Using the spin of an open shell in a 2-RDM bound: 7 electrons in 6 orbitals of the radical anion of cyclopentene

C₅H₈⁻, the radical anion of cyclopentene (SMILES C1=CCCC1, with its heavy atoms numbered from the left). Bond lengths in Å: C1–C2 1.46; C1–C5 1.51; C1–H6 1.10. We keep 7 electrons in 6 atom-centred combinations of ROHF/6-31G orbitals of the doublet, and freeze the other 32. They are 1 = sp(C1→C5), 2 = sp(C5→C1), 3 = sp(C1→H6), 4 = s(H6), 5 = p(C1), 6 = p(C2).

H = Σ h_pq E_pq + ½ Σ (pq|rs)(E_pq E_rs − δ_qr E_ps), where E_pq = a_p†a_q + b_p†b_q, and a and b annihilate up and down electrons. Our bounds are for this finite model, defined by these rounded integrals, with h_pq = h_qp, (pq|rs) = (qp|rs) = (rs|pq) and all others zero. Repulsion integrals under 5 were replaced by their mean field. All energies are in millihartree.
h11 = −2793, h22 = −2188, h33 = −2808, h44 = −2075, h55 = −2469, h66 = −1750, h12 = −464, h13 = −107, h14 = −70, h15 = −14, h16 = −10, h23 = −51, h24 = −45, h25 = −18, h34 = −393, h35 = 14, h36 = 16, h45 = 14, h46 = −18, h56 = −113
(11|11) = 799, (11|22) = 490, (11|33) = 649, (11|44) = 370, (11|55) = 551, (11|66) = 284, (22|22) = 786, (22|33) = 364, (22|44) = 253, (22|55) = 352, (22|66) = 222, (33|33) = 811, (33|44) = 488, (33|55) = 552, (33|66) = 281, (44|44) = 794, (44|55) = 344, (44|66) = 216, (55|55) = 543, (55|66) = 275, (66|66) = 542
(12|12) = 13, (13|13) = 66, (14|14) = 6, (15|15) = 54, (23|23) = 5, (25|25) = 6, (34|34) = 12, (35|35) = 56, (45|45) = 7
(11|12) = 16, (11|13) = 25, (11|14) = 24, (11|15) = 10, (11|16) = 7, (11|34) = −23, (11|35) = −28, (11|36) = 7, (11|45) = 14, (22|12) = 14, (22|13) = 20, (22|14) = 16, (22|15) = 7, (22|23) = −28, (22|24) = −6, (22|25) = −18, (22|34) = −7, (22|35) = −18, (22|45) = 5, (33|12) = −10, (33|13) = 20, (33|14) = 8, (33|15) = −15, (33|23) = 22, (33|25) = 7, (33|35) = −5, (33|36) = 15, (44|13) = 19, (44|14) = −21, (44|15) = −18, (44|23) = 13, (44|34) = 13, (44|35) = −6, (44|36) = 8, (44|45) = −21, (55|14) = 14, (55|15) = 22, (55|23) = 10, (55|25) = 9, (55|34) = −11, (55|35) = 12, (55|45) = 14, (55|56) = 8, (66|13) = −18, (66|14) = 5, (66|15) = −10, (66|35) = −15, (66|56) = 5
(12|13) = 6, (13|14) = −5, (13|15) = −9, (13|23) = −5, (13|34) = 5, (13|35) = −8, (13|45) = −5, (13|56) = −5, (14|15) = 5, (15|25) = 5, (15|35) = 17, (15|45) = 6, (25|35) = 5

How cheaply can we narrow the window on the energy E of the lowest doublet, and how much comes from its spin alone? The variational 2-RDM (two-electron reduced density matrix) lower bound, or bootstrap, is a semidefinite program. Its unknowns are the one- and two-body moments (expectation values), and it minimizes ⟨H⟩ under conditions that the true state meets. The moments that it finds, the minimizer, need not be those of any state. They can be taken real, and averaged over spin rotations. For an open shell, averaging over rotations makes the program smaller but the bound weaker. We start with the sum rules ⟨N⟩ = 7, ⟨E_pq N⟩ = 7⟨E_pq⟩ and ⟨S²⟩ = ¾, and with ⟨O†O⟩ ≥ 0 for every O that removes two electrons (the P condition), adds two (Q) or moves one (G). Our plan from the start is to take the state with Sz = S in place of the average over rotations. In the first step we compare that with some cheap conditions, and then we set a target for the gap. At each later step we try further conditions, going on to larger ones, up to a limit, if none gains much. We shortlist them by their results, and from that list keep the cheapest that meets the target, or else the cheapest that gains at least nine tenths as much as the best.

For orbital 1, say, α1 = a1†a1, β1 = b1†b1, α1′ = 1 − α1, n1 = E11, q1 = n1 − 1, S1 is its spin, and s1 projects on single occupation. A configuration lists the number of electrons in each orbital. The upper bound comes from a trial state, here the lowest doublet eigenvector, at −10010.701. Its main configurations, with their weights rounded down, are 111121 17.2%, 111112 15.7%, 021121 8.2%, 021112 6.3%, 112012 6.3%, 110221 6.2%. Numbers are computed in floating point unless they are called proved. Proved bounds are rounded outwards. Unproved energies and gains can be off by 1 in their last digit, as we round them so that they add up. Working uses the printed numbers, an expectation value given without working uses the unrounded moments, and a 0 may be a small number rounded.

Step 1. P, Q and G give −10014.951, which leaves a gap of 4.250. We show a few of the moments, rounded, in units of 10⁻⁵. We mostly pick ones that differ a lot from the trial state's, or that a test below depends on.
moment | meaning | trial state | minimizer
s4 | s(H6) singly occupied | 58810 | 59304
q3q5 | excess electrons in sp(C1→H6) times excess electrons in p(C1) | −757 | −1193
S1·S2 | spin correlation of sp(C1→C5) and sp(C5→C1) | −42956 | −43381
S1·S5 | spin correlation of sp(C1→C5) and p(C1) | 946 | 2152
S2·S5 | spin correlation of sp(C5→C1) and p(C1) | −999 | −2144
S3·S5 | spin correlation of sp(C1→H6) and p(C1) | 675 | 1374
E51² | a pair from sp(C1→C5) to p(C1) | −912 | −2147
Against the trial state, the minimizer changes the terms of H that move no electrons by −5.44. Among the others, it saves most on moving a pair from sp(C1→C5) to p(C1) (−0.67), then a pair from sp(C1→H6) to p(C1) (−0.47), then an electron from sp(C1→H6) to p(C2) (−0.46).

In this step we search separately for inequalities that involve the total spin, and reserve up to two numbered tests for them, even if other kinds of test promise more. To find the other numbered tests, we scan thousands of simple inequalities and equations at the minimizer, and pick a few that it breaks, favouring short ones with a large estimated gain.

(1) Let T = S5 + S6, the spin of p(C1) and p(C2), and R = S − T. They must couple to spin ½, so T·S = ½(S² + T² − R²) is 0 if T² = 0, and otherwise has these ranges: T² = ¾, −¼ to ¾; T² = 2, −½ to 1. So T² − T·S ≥ 0.
⟨T·R⟩ = ⟨S1·S5 + S2·S5 + S3·S5 + S4·S5 + S1·S6 + S2·S6 + S3·S6 + S4·S6⟩ = 2152 + (−2144) + 1374 + (−1347) + 500 + (−496) + 43 + 82 = 164
With T·S = T² + T·R, ⟨T² − T·S⟩ = ⟨−T·R⟩ = −164, which is impossible. The trial state gives 97. Mixing in 164/261 ≈ 63% of the trial state would repair it, so alone it can close at most that much of the gap.

(2) X = α3 + β3 + α4 + β4 + β5 + β6 − 3 takes integer values, so X(X − 1) ≥ 0.
⟨½X(X − 1)⟩ = ⟨6 − 3 α3 − 3 β3 − 3 α4 − 3 β4 − 3 β5 − 3 β6 + α3β3 + α3α4 + β3α4 + α3β4 + β3β4 + α3β5 + β3β5 + α3β6 + β3β6 + α4β4 + α4β5 + β4β5 + α4β6 + β4β6 + β5β6⟩ = 600000 − 3(51900) − 3(51900) − 3(49120) − 3(49120) − 3(75272) − 3(73688) + 22584 + 1053 + 30008 + 30008 + 1053 + 37830 + 38746 + 38654 + 38683 + 19468 + 37710 + 36812 + 35660 + 35714 + 48969 = −48, which is impossible. The trial state gives 72. So alone it can close at most 48/120 ≈ 40% of the gap.

Erdahl's T2 condition is ⟨O†O + OO†⟩ ≥ 0 for any sum O of products of a creator followed by two annihilators. The three-body terms cancel.
(3) This tests the spins and occupations of sp(C1→C5), sp(C5→C1) and p(C1) with the T2 operators u = b1†a1a2 and v = b5†a2a5, writing (u,v) for ⟨u†v + vu†⟩.
(u,u) = ⟨α1β1′α2 + α1′β1α2′⟩ = ⟨β1 − α1β1 + α1α2 − β1α2⟩ = 45808 − 16880 + 58 − 28979 = 7
(v,v) = ⟨α2α5β5′ + α2′α5′β5⟩ = ⟨β5 + α2α5 − α2β5 − α5β5⟩ = 75272 + 40558 − 41987 − 51485 = 22358
(u,v) = ⟨a1†b5†b1a5⟩ = −1435
For O = 19u + v, (O,O) = 361(7) + 22358 + 38(−1435) = −29645, which is impossible. The trial state gives 23469.

T1 is like T2, but for products of three annihilators. T2′ extends T2 by letting each of its two squares add its own single annihilators, on any of the same orbitals, to O. Braces limit O to some orbitals. Three sets in braces give the orbitals for each of O's three factors. We can ask that a few orbitals have a positive reduced density matrix, with only the electron numbers and spins that the other orbitals can complete. Its higher moments are new unknowns, shared with any other condition on those orbitals.
A condition's cost is its number of Lagrange multipliers: one for an equation or inequality, and r(r + 1)/2 for each spin block with r rows, which makes 2034 for P, Q and G. Its least eigenvalue is that of its matrix at the current minimizer, in the moments' units, with a row for each distinct product of operators. Its gain is the rise in the bound when we add it and solve again. A density matrix has a row for each allowed state. Higher moments are chosen to make the least eigenvalue as large as possible, even where kept conditions share them.
Instead of averaging over rotations, we can take the member |ψ⟩ of the multiplet with Sz = S. Its up and down moments are then separate unknowns, the sum rules say that N↑ − 4, N↓ − 3 and S₊ = Σ a_p†b_p annihilate it, and each block has one change in Sz instead of one spin.
To search for good orbitals for a type of condition, we estimate the gains of many choices, solve with up to three of the most promising, and list the best. Other candidates may just take the orbitals of a numbered test. In all we solve with 15 conditions, and list 9.
condition | cost | least eigenvalue | gain
(1) alone | 1 | – | 0.103
(2) alone | 1 | – | 0.071
(3) with any coefficients | 3 | −85 | 0.210
T2′ on {1,2} | 81 | −2.0 | 0.000
T2′ on {1,2,5}†{1}{1,2,5} | 252 | −201 | 0.466
T2 on {1,2,5} | 423 | −242 | 0.536
density matrix of {3,4,5,6} | 846 | −11 | 1.045
T1 on {1,2,3,4,5} | 875 | −252 | 1.441
P, Q and G for Sz = S | 5772 | – | 2.367
Taking Sz = S gains most in this table, but we put a low cap on the others' cost. Adding all of T1 instead would gain 3.038 at a cost of 2695. As planned, we take Sz = S from now on, and the gap falls to 1.883. We set a target of 0.15.

Step 2. The unit is now 10⁻⁴.
moment | meaning | trial state | minimizer
α1 − β1 | spin density of sp(C1→C5) | 141 | 193
α2 − β2 | spin density of sp(C5→C1) | −127 | −171
S1·S2 | spin correlation of sp(C1→C5) and sp(C5→C1) | −4296 | −4316
S1·S3 | spin correlation of sp(C1→C5) and sp(C1→H6) | 79 | 124
E51² | a pair from sp(C1→C5) to p(C1) | −91 | −140

The negative eigenvalues of the whole T1 matrix, over spin orbitals, add up to −323 in those units, with most weight on products of the orbitals 134 (6%), 123 (6%), 345 (6%) and 124 (5%). Those of T2 add up to −1709, led by 1†12 (2%), 3†34 (2%), 4†34 (2%) and 2†12 (2%).

(4) In a doublet, the spins of p(C1) and p(C2) are correlated equally along every axis, since 3 S5z S6z − S5·S6 has spin 2, which can't couple ½ to ½.
⟨3 S5z S6z − S5·S6⟩ = ⟨½ α5α6 − ½ β5α6 − ½ α5β6 + a5†b6†b5a6 + ½ β5β6⟩ = ½(9780) − ½(5238) − ½(4671) + 56 + ½(12) = −2.5, which is impossible.

(5) This tests the amplitude for moving an electron from sp(C1→C5) to sp(C5→C1) with the T2 operators u = a1†b1b2, v = a2†b1b2 and w = a5†b2b5.
(u,u) = ⟨α1′β1β2 + α1β1′β2′⟩ = ⟨α1 − α1β1 − α1β2 + β1β2⟩ = 4679 − 1699 − 2978 + 2 = 4
(v,v) = ⟨β1α2′β2 + β1′α2β2′⟩ = ⟨α2 − β1α2 + β1β2 − α2β2⟩ = 5337 − 2797 + 2 − 2534 = 8
(w,w) = ⟨β2α5′β5 + β2′α5β5′⟩ = ⟨α5 − β2α5 + β2β5 − α5β5⟩ = 9848 − 5433 + 2942 − 5187 = 2170
(u,v) = ⟨a2†a1 − a2†a1β1 − a2†a1β2⟩ = 4901 − 2163 − 2735 = 3
(u,w) = ⟨a1†b5†b1a5⟩ = −83
(v,w) = ⟨a2†b5†b1a5⟩ = 59
For O = 19u − 12v + w, (O,O) = 361(4) + 144(8) + 2170 − 456(3) + 38(−83) − 24(59) = −1172, which is impossible. The trial state gives 1461.

Spin-resolved P, Q and G count only the part of O|ψ⟩ whose spin equals its Sz = M ≥ 0. With O′ = [S₊, O] and O″ = [S₊, O′], its squared norm is ⟨O†O⟩ − ⟨O′†O′⟩/(2M + 2) + ⟨O″†O″⟩/(2(2M + 2)(2M + 3)). The quadrupole sum rules say that all two-body operators of spin 2 have zero expectation in a doublet.
We solve with 12 conditions, and list 10.
condition | cost | least eigenvalue | gain
(5) with any coefficients | 6 | −2.5 | 0.017
quadrupole sum rules | 120 | – | 0.102
T2 on {3,4,5}†{1}{1,2} | 168 | −4.2 | 0.018
T2′ on {5,6}†{1}{2} | 216 | −1.9 | 0.002
density matrix of {1,2,5} | 218 | – | 0.125
T1 on {1,2,3,4} | 620 | −9.9 | 0.264
density matrices of {1,2,5}, {1,3,4} and {3,4,5} | 654 | – | 0.466
spin-resolved Q | 786 | −3.6 | 0.038
spin-resolved P | 786 | −3.3 | 0.031
spin-resolved G | 3294 | −9.8 | 0.288
We keep the density matrices of {1,2,5}, {1,3,4} and {3,4,5}, and the gap falls to 1.417.

Step 3.
moment | meaning | trial state | minimizer
α1 − β1 | spin density of sp(C1→C5) | 141 | 175
α2 − β2 | spin density of sp(C5→C1) | −127 | −155
S1·S3 | spin correlation of sp(C1→C5) and sp(C1→H6) | 79 | 102
S1·S4 | spin correlation of sp(C1→C5) and s(H6) | −84 | −105
E31² | a pair from sp(C1→C5) to sp(C1→H6) | −66 | −107

The negative eigenvalues of T1 add up to −254, led by 123 (6%), 345 (6%), 124 (5%) and 134 (5%). Those of T2 add up to −1336, led by 3†12 (2%), 4†12 (2%), 2†12 (2%) and 3†34 (2%).

We solve with 17 conditions, and list 11.
condition | cost | least eigenvalue | gain
quadrupole sum rules | 120 | – | 0.066
T1 on {1}{1,2}{2,3,4,5} | 222 | −4.1 | 0.026
T1 on {1,2,3,4} | 620 | −6.3 | 0.123
density matrices of {1,2,3}, {1,2,4} and {1,2,6} | 654 | – | 0.216
T2 on {2,3,4,5,6}†{1,2}{1,2} | 680 | −2.5 | 0.004
spin-resolved Q | 786 | −4.2 | 0.033
spin-resolved P | 786 | −2.9 | 0.013
T2 on {1,3,4,5}†{2}{1,2,3,5} | 1796 | −3.5 | 0.032
T2′ on {1,2,3} | 1896 | −2.0 | 0.009
T1 on {1,2,3}{1,3,4}{2,4,5} | 1916 | −9.7 | 0.426
spin-resolved G | 3294 | −7.3 | 0.168
We keep T1 on {1,2,3}{1,3,4}{2,4,5}, and the gap falls to 0.991.

Step 4.
moment | meaning | trial state | minimizer
α1 − β1 | spin density of sp(C1→C5) | 141 | 175
α2 − β2 | spin density of sp(C5→C1) | −127 | −156
S1·S5 | spin correlation of sp(C1→C5) and p(C1) | 95 | 113
S2·S5 | spin correlation of sp(C5→C1) and p(C1) | −100 | −120
E51² | a pair from sp(C1→C5) to p(C1) | −91 | −128
Against the trial state, the minimizer changes the terms of H that move no electrons by −1.28. Among the others, it saves most on moving a pair from sp(C1→C5) to p(C1) (−0.20), then a pair from sp(C1→H6) to p(C1) (−0.14), then an electron from sp(C1→H6) to p(C1) (−0.14).

The negative eigenvalues of T1 add up to −189, led by 346 (7%), 345 (6%), 125 (5%) and 134 (4%). Those of T2 add up to −1048, led by 4†34 (2%), 2†12 (2%), 3†34 (2%) and 1†12 (2%).

We solve with 19 conditions, and list 12. From a long list like this one we also drop some at random, but never the best of all.
condition | cost | least eigenvalue | gain
quadrupole sum rules | 120 | – | 0.066
T2 on {3,4,5,6}†{1,2}{1,2} | 440 | −1.3 | 0.002
T1 on {1,5}{2,6}{1,3,5} | 548 | −2.8 | 0.013
spin-resolved Q | 786 | −3.2 | 0.035
spin-resolved P | 786 | −3.1 | 0.012
density matrices of {1,5,6}, {2,5,6}, {3,4,6} and {3,5,6} | 872 | – | 0.039
T2′ on {1,2,3,4,5,6}†{1,2}{1,2} | 1848 | −2.5 | 0.007
T2′ on {3,5,6} | 1896 | −0.11 | 0.001
T1 on {1,2,3,4,5} | 2660 | −3.9 | 0.160
spin-resolved G | 3294 | −5.8 | 0.137
all of T1 | 8610 | −11 | 0.754
T2 on {1,2,3,4,6}†{1,2,3}{1,2,3,4} | 12060 | −5.4 | 0.130
We keep all of T1, and the gap falls to 0.237.

Step 5. The unit is now 10⁻⁵.
moment | meaning | trial state | minimizer
α1 − β1 | spin density of sp(C1→C5) | 1414 | 1458
α2 − β2 | spin density of sp(C5→C1) | −1267 | −1309
S1·S3 | spin correlation of sp(C1→C5) and sp(C1→H6) | 791 | 860
S2·S4 | spin correlation of sp(C5→C1) and s(H6) | 776 | 842
E63 | an electron from sp(C1→H6) to p(C2) | −6066 | −6112

The whole T1 matrix has hardly any negative part. The negative eigenvalues of T2 add up to −852, led by 1†12 (5%), 2†12 (5%), 4†34 (3%) and 3†34 (3%).

(6) In a doublet, the spins of p(C1) and p(C2) are correlated equally along every axis, since S5·S6 − 3 S5z S6z has spin 2, which can't couple ½ to ½.
⟨S5·S6 − 3 S5z S6z⟩ = ⟨−½ α5α6 + ½ β5α6 + ½ α5β6 − a5†b6†b5a6 − ½ β5β6⟩ = −½(97922) + ½(52367) + ½(46804) − 555 − ½(153) = −7, which is impossible.

We solve with 10 conditions, and list 9.
condition | cost | least eigenvalue | gain
quadrupole sum rules | 120 | – | 0.022
density matrix of {1,2,4} | 218 | – | 0.000
spin-resolved Q | 786 | −3.8 | 0.004
spin-resolved P | 786 | −0.49 | 0.000
T1 on {1,2,3,4,5} | 2660 | 1.1 | 0.000
spin-resolved G | 3294 | −5.8 | 0.012
T2 on {1,2,3,4,5,6}†{1,2}{1,2,3,5,6} | 20988 | −6.1 | 0.008
T2′ on {1,2,3,4,5,6}†{1,2,3,4}{1,2,3,4} | 22212 | −11 | 0.014
T2 on {1,2,3,4,5}†{1,2,3,4,5}{1,2,3,4,5,6} | 68450 | −20 | 0.145
The last addition has cut the gain of T1 on {1,2,3,4,5} from 0.160 to 0.000. We keep T2 on {1,2,3,4,5}†{1,2,3,4,5}{1,2,3,4,5,6}, and the gap falls to 0.092.

That meets the target. All three spin-resolved conditions and the quadrupole sum rules, in place of our additions, would leave 1.482. Leaving out each addition in turn would lose 0.000, 0.000, 0.020 and 0.145. So all of T1, the costliest that the target can spare, could now be dropped, which would save 8610 and leave a gap of 0.112. For comparison, P, Q and G for Sz = S would leave 0.238 with all of T1 at a cost of 8610, or 0.013 with all of T2′ at a cost of 109632.

For the conditions that we kept, the Lagrange multipliers write H as a constant plus terms with nonnegative expectation values (a sum-of-squares certificate, too long to print). Rounding them and the trial state, checking in exact arithmetic and rounding the result outwards proves −10010.794 ≤ E ≤ −10010.701.
Evaluating the certificate in the trial state shows where the remaining gap is, rounded so as to add up: 0.001 in P, 0.008 in Q, 0.028 in G, 0.012 in all of T1 and 0.043 in T2 on {1,2,3,4,5}†{1,2,3,4,5}{1,2,3,4,5,6}. The other conditions have under 0.001 each.